Ising model on the trellis lattice, with J₁, J₂, J₂′ and Y

The infinite trellis lattice has sites (0,0), (0,1), repeated with periods (2,0) and (1,2), with metric R² = x² + 3y². Each site has a spin σ = ±1, and H = Σ J σᵢσⱼ + Σ Y σᵢσⱼσₖσₗ, counting each pair once, with couplings labelled by symmetry class. Y acts on every image of the rhombus (−1,−1), (1,−1), (0,0), (2,0) (1 per site).

class | R² | example | pairs per site
1 | 3 | (0,0) to (0,1) | 1/2
2 | 4 | (1,−1) to (0,0) | 1
2′ | 4 | (0,0) to (2,0) | 1

Bound the ground-state energy per site, E₀, for (J₁, J₂, J₂′, Y) = (6, 3, 3, 1), (6, 1, 1, 2), (4, −3, 2, 1) and (−20, −2, 13, 10).

With spatial averages C = ⟨σᵢσⱼ⟩ and U = ⟨σᵢσⱼσₖσₗ⟩, the energy per site is E = (1/2)J₁C₁ + J₂C₂ + J₂′C₂′ + YU. An inequality that holds in every state of a small cluster can be averaged over all the cluster's symmetry images. That makes it a linear constraint on these moments in any configuration, periodic or not. Below, a, b, c, … are the values on a cluster's sites, in order, and brackets give the classes of their pairs. Each step adds a constraint that the last optimum violates, and minimizes E again. The steps were picked from a wider search, with the final certificate known.

For (6, 3, 3, 1), E = 3C₁ + 3C₂ + 3C₂′ + U. Term by term, E ≥ −10 at the moments (C₁, C₂, C₂′, U) = (−1, −1, −1, −1).
On the equilateral triangle a (1,−1), b (0,0), c (2,0) [ab, ac in class 2; bc in 2′], ⟨(a+b+c)²⟩ = 3 + 4C₂ + 2C₂′ ≥ 1, as the sum is odd, so L₁ = 1 + 2C₂ + C₂′ ≥ 0. It was −2 at the last optimum; now linear programming gives E ≥ −7 at (−1, 0, −1, −1).
On the rhombus a (−1,−1), b (1,−1), c (0,0), d (2,0), add these lines, whose means follow the arrows:
  ab + cd → 2C₂′
  abcd → U
Over 2⁴ states the least sum is −1, so L₂ = 1 + 2C₂′ + U ≥ 0. It was −2; now E ≥ −11/2 at (−1, −1/2, 0, −1).
On the sites of L₂, add:
  ac + bd → 2C₂
  abcd → U
Over 2⁴ states the least sum is −1, so L₃ = 1 + 2C₂ + U ≥ 0. It was −1; now E ≥ −16/3 at (−1, −1/3, −1/3, −1/3).
The certificate is E + 16/3 = (4/3)L₁ + (5/6)L₂ + (1/6)L₃ + 3(1 + C₁), in which no term is negative. From above, a search of periodic cells suggests σ = −1 only where x + 3y ≡ 0, 1, 2 mod 6 (12-site cell). Per cell 6 of 6, 8 of 12 and 8 of 12 pairs are antiparallel, which matches the optimum, so E₀ = −16/3.
Relative to the ordering energy (a uniformly random configuration’s energy minus this one’s), 16/3, the gap went 88%, 31%, 3.1%, 0, and dropping one constraint reopens it to 50% (L₁), 31% (L₂) or 3.1% (L₃). For general couplings the multipliers are (J₂ + J₂′ − 2Y)/3 on L₁, (2J₂′ + 2Y − J₂)/6 on L₂, (J₂ − 2J₂′ + 4Y)/6 on L₃ and J₁/2 on (1 + C₁). Varying Y alone, the proof holds for 3/4 ≤ Y ≤ 3. Below 3/4 the structure is beaten by σ = −1 only where 2x − y ≡ 0, 3 mod 8 (4-site cell), with moments (−1, 0, −1, 1). Above 3 it is beaten by σ = −1 only at (0,0), (2,0), (3,2), (1,3), with periods (4,0), (2,4) (8-site cell), with moments (−1, 0, 0, −1).

For (6, 1, 1, 2), E = 3C₁ + C₂ + C₂′ + 2U. With L₁ to L₃, E ≥ −5 at (−1, 0, 0, −1).
The certificate is E + 5 = (1/2)L₂ + (1/2)L₃ + 3(1 + C₁) + (1 + U). Take σ = −1 only at (0,0), (2,0), (3,2), (1,3), with periods (4,0), (2,4) (8-site cell). Per cell 4 of 4, 4 of 8 and 4 of 8 pairs are antiparallel, which matches the optimum, so E₀ = −5.
Relative to the ordering energy, 5, dropping one constraint reopens the gap to 20% (L₂) or 10% (L₃). As C₂′ = (1/2)L₂ − (1/2)(1 + U), any configuration within ε of E₀ has −(1/2)ε ≤ C₂′ ≤ ε.

For (4, −3, 2, 1), E = 2C₁ − 3C₂ + 2C₂′ + U. With L₁ to L₃, E ≥ −6 at (−1, 1, −1, 1).
On the sites of L₁, (b+c−a)² ≥ 1 gives L₄ = 1 − 2C₂ + C₂′ ≥ 0. It was −2; now E ≥ −9/2 at (−1, 1/2, 0, −1).
On the sites of L₂, add:
  −(ac + bd) → −2C₂
  abcd → U
Over 2⁴ states the least sum is −1, so L₅ = 1 − 2C₂ + U ≥ 0. It was −1; now E ≥ −4 at (−1, 1/3, −1/3, −1/3).
The certificate is E + 4 = (1/2)L₂ + L₄ + (1/2)L₅ + 2(1 + C₁). Take σ = −1 only where 2x + 3y ≡ 0, 1, 5 mod 6 (6-site cell). Per cell 3 of 3, 2 of 6 and 4 of 6 pairs are antiparallel, which matches the optimum, so E₀ = −4.
Relative to the ordering energy, 4, the gap went 50%, 13%, 0, and dropping one constraint reopens it to 25% (L₂), 50% (L₄) or 13% (L₅). The simpler choice of σ = −1 only where 2x − y ≡ 0, 3 mod 8 (4-site cell) has moments (−1, 0, −1, 1), so the certificate's nonzero term is L₅ = 2, and it lies (1/2)·2 = 1 above the lower bound.

For (−20, −2, 13, 10), E = −10C₁ − 2C₂ + 13C₂′ + 10U. With L₁ to L₅, E ≥ −20 at (1, 0, 0, −1).
The certificate is E + 20 = (13/2)L₂ + L₅ + 10(1 − C₁) + (5/2)(1 + U). Take σ = −1 only at (0,0), (0,1), with periods (4,0), (2,4) (8-site cell). Per cell 0 of 4, 4 of 8 and 4 of 8 pairs are antiparallel, which matches the optimum, so E₀ = −20.
Relative to the ordering energy, 20, dropping one constraint reopens the gap to 65% (L₂) or 5.0% (L₅). For general couplings the multipliers are J₂′/2 on L₂, −J₂/2 on L₅, −J₁/2 on (1 − C₁) and (J₂ − J₂′ + 2Y)/2 on (1 + U). Varying J₂ alone, the proof holds for −7 ≤ J₂ ≤ 0. Below −7 the structure is beaten by σ = −1 only where x ≡ 0, 1, 2 mod 6 (12-site cell), with moments (1, 1/3, −1/3, −1/3).

The searches whose results were kept took 0.4 s.